Boundary terms in a cluster bound for the Hubbard model on a chain with four-rings and five sites per cell at n = 1

Spin-½ electrons move on an infinite one-dimensional lattice with sites A, B, C, D and E in each cell. Each cell's bonds, with the far end's cell offset in brackets, are of three types:
  α: A–C, A–E
  β: B–C, B–E, C–D, D–E
  γ: A–E(1), C–A(1)
Coordination numbers are 4 for A, C and E, and 2 for B and D.

  H = −Σ_bonds t T_ij + Σ_sites (U/2) q_i²,

with T_ij = Σ_σ (c†_iσ c_jσ + h.c.) and q_i = n_i − 1. Here t = 1 and U = 16. There is n = 1 electron per site, and e is the ground-state energy per site.

Take the cluster A0 B0 C0 E0 E1, with sites numbered 1 to 5 in that order. Sites are named by position, so B1 is site B of cell 1. Which equalities between the means of equivalent operators raise its lower bound on e most, starting from equal weights?

Bounds are rounded outwards (lower ones down, upper ones up). Gaps and percentages come from the printed numbers.

Averaging a ground state over the lattice's symmetries keeps its energy and gives equivalent terms equal means. The equivalent sites are B ~ D and C ~ E. So if a cluster operator h has the same total coefficient, for each type of term, as one cell of H, then 5e = ⟨h⟩, which is at least the lowest level λ of h over all sectors of particle number and Sᶻ. Particle–hole symmetry makes a chemical potential unnecessary. A cluster's means refer to the lowest state of h, or to a mixture if there are several. The cluster has the bonds α 13 14, β 23 24, γ 15. Equal weights give
  h = −(T_13 + T_14) − 2(T_15 + T_23 + T_24) + 8 q_1² + 16 q_2² + (16/3)(q_3² + q_4² + q_5²),
and e ≥ −0.4768. The largest sector has 100 states. Some of the means that should agree are (uncertified)
  q_3² 0.033, q_4² 0.033, q_5² 0.072.

Upper bounds come from trial states. Uncorrelated sites, filled at random so as to minimize just the on-site terms, have energy 0. A Hartree–Fock state (local spins up to 0.49, a net spin of 0.10 per site) gives e ≤ −0.1965. Matrix-product states of bond dimension 16, 40 and 100 give e ≤ −0.2242, −0.2322 and −0.2338, the last with Sᶻ = 1/2 per cell. A gap is the distance from a lower bound to −0.2338, relative to the energy 0.2338 gained over the uncorrelated sites.

If operators F and G are equivalent in the lattice, a multiple of F − G may be added to h, and the best one forces ⟨F⟩ = ⟨G⟩. We write S_i for the spin at i, X_ij = Σ_σ (c†_iσ c_jσ + h.c.)(n_i,−σ − ½), Y_ij = Σ_σ (c†_iσ c_jσ + h.c.)(n_i,−σ − n_j,−σ)² and S_ij = ½ c†_i σ c_j + h.c. (σ being the Pauli matrices). For the two types of operator whose means disagree most, among simple ones on up to three orbitals, imposing just the most violated relation gives
  X_35 − X_53, with mean 0.047: e ≥ −0.4744;
  q_5² − q_3², with mean 0.039: e ≥ −0.4652.
Each step below makes such trials and keeps the best, reoptimizing all coefficients. An arrow is a translation, and ~ another symmetry.
step | F | G | their sites | ⟨F⟩, ⟨G⟩ before | both after | lower bound | its rise as a share of the starting gap
1 | q_5² | q_3² | E1 ~ C0 | 0.072, 0.033 | 0.050 | −0.4652 | 4.8%
2 | Y_23 | Y_24 | B0 C0 ~ B0 E0 | 0.622, 0.478 | 0.552 | −0.4636 | 0.7%
3 | X_35 | X_53 | C0 E1 ~ E1 C0 | 0.044, 0.0002 | 0.021 | −0.4610 | 1.1%
4 | Y_13 | Y_14 | A0 C0 ~ A0 E0 | 0.252, 0.186 | 0.217 | −0.4602 | 0.3%
5 | T_14 | T_13 | A0 E0 ~ A0 C0 | 0.233, 0.224 | 0.225 | −0.4595 | 0.3%
6 | S_4·S_12 | S_3·S_12 | E0 A0 B0 ~ C0 A0 B0 | 0.001, −0.015 | −0.008 | −0.4590 | 0.2%
7 | X_34 | X_43 | C0 E0 ~ E0 C0 | 0.042, 0.031 | 0.036 | −0.4585 | 0.2%
8 | q_4² T_13 | q_3² T_14 | E0 A0 C0 ~ C0 A0 E0 | 0.006, 0.003 | 0.005 | −0.4584 | 0.04%

At step 3 the largest mismatch, 0.087 between T_13 and T_14, would have gained 0.0012, against 0.0026 for the one kept. Steps 2, 3, 4, 6, 7 and 8 bring in operators that h did not contain. Rounded to three decimals, the final certificate adds to h
  3.871(q_5² − q_3²) + 0.209(Y_23 − Y_24) + 0.992(X_35 − X_53) + 1.614(Y_13 − Y_14) + 1.493(T_14 − T_13) + 0.334(S_4·S_12 − S_3·S_12) + 0.5(X_34 − X_43) + 0.327(q_4² T_13 − q_3² T_14).
With 0, 1, 2, … electrons the lowest levels are about 40.00, 23.37, 12.49, 4.55, −1.64, −2.292, −1.64, 4.55, 12.49, 23.37, 40.00. The proved minimum gives e ≥ −2.2916/5 ≥ −0.4584.

Optimizing the weights of H's terms imposes 4 relations and gives −0.4620. Whole families, with P_ij = c†_i↑ c†_i↓ c_j↓ c_j↑ + h.c. and R_kij = c†_k↑ c†_k↓ (c_i↓ c_j↑ + c_j↓ c_i↑) + h.c., add to that:
family | more relations | lower bound | share of that gap closed
+ X_ij | 2 | −0.4600 | 0.9%
+ the families on up to two orbitals together | 12 | −0.4585 | 1.5%
+ the families on up to three orbitals together | 24 | −0.4580 | 1.8%
The single family's largest mismatch at the optimized weights is X_35 0.036 against X_53 0.001.
The families q_i q_j, S_i·S_j, P_ij, Y_ij, q_i² q_j², q_k T_ij, S_k·S_ij, R_kij, q_k² T_ij and q_k² S_i·S_j, with 22 relations in all, gain next to nothing alone and have no row. The last row took 0.2 s from a warm start, and the eight chosen relations reach 98% of its gain over their starting point.

The gap 0.2242 of the best bound splits among the terms of H by the difference of their uncertified means:
term | coefficient per site | mean in the bound | in the best trial state | part of the gap
q_i² on A | 1.6 | 0.0600 | 0.0317 | −0.045
q_i² on B and D | 3.2 | 0.0572 | 0.0185 | −0.124
q_i² on C and E | 3.2 | 0.0433 | 0.0339 | −0.030
T_ij on α bonds | −0.4 | 0.2203 | 0.2645 | −0.018
T_ij on β bonds | −0.8 | 0.5881 | 0.3033 | 0.228
T_ij on γ bonds | −0.4 | 0.7923 | 0.2598 | 0.213

Result: −0.4580 ≤ e ≤ −0.2338, a gap of 96%. The lower bound comes from adding the families on up to three orbitals together, by a separate certificate that is not shown. The best mean-field energy found, −0.1965, is too high by 0.0373 to 0.2615.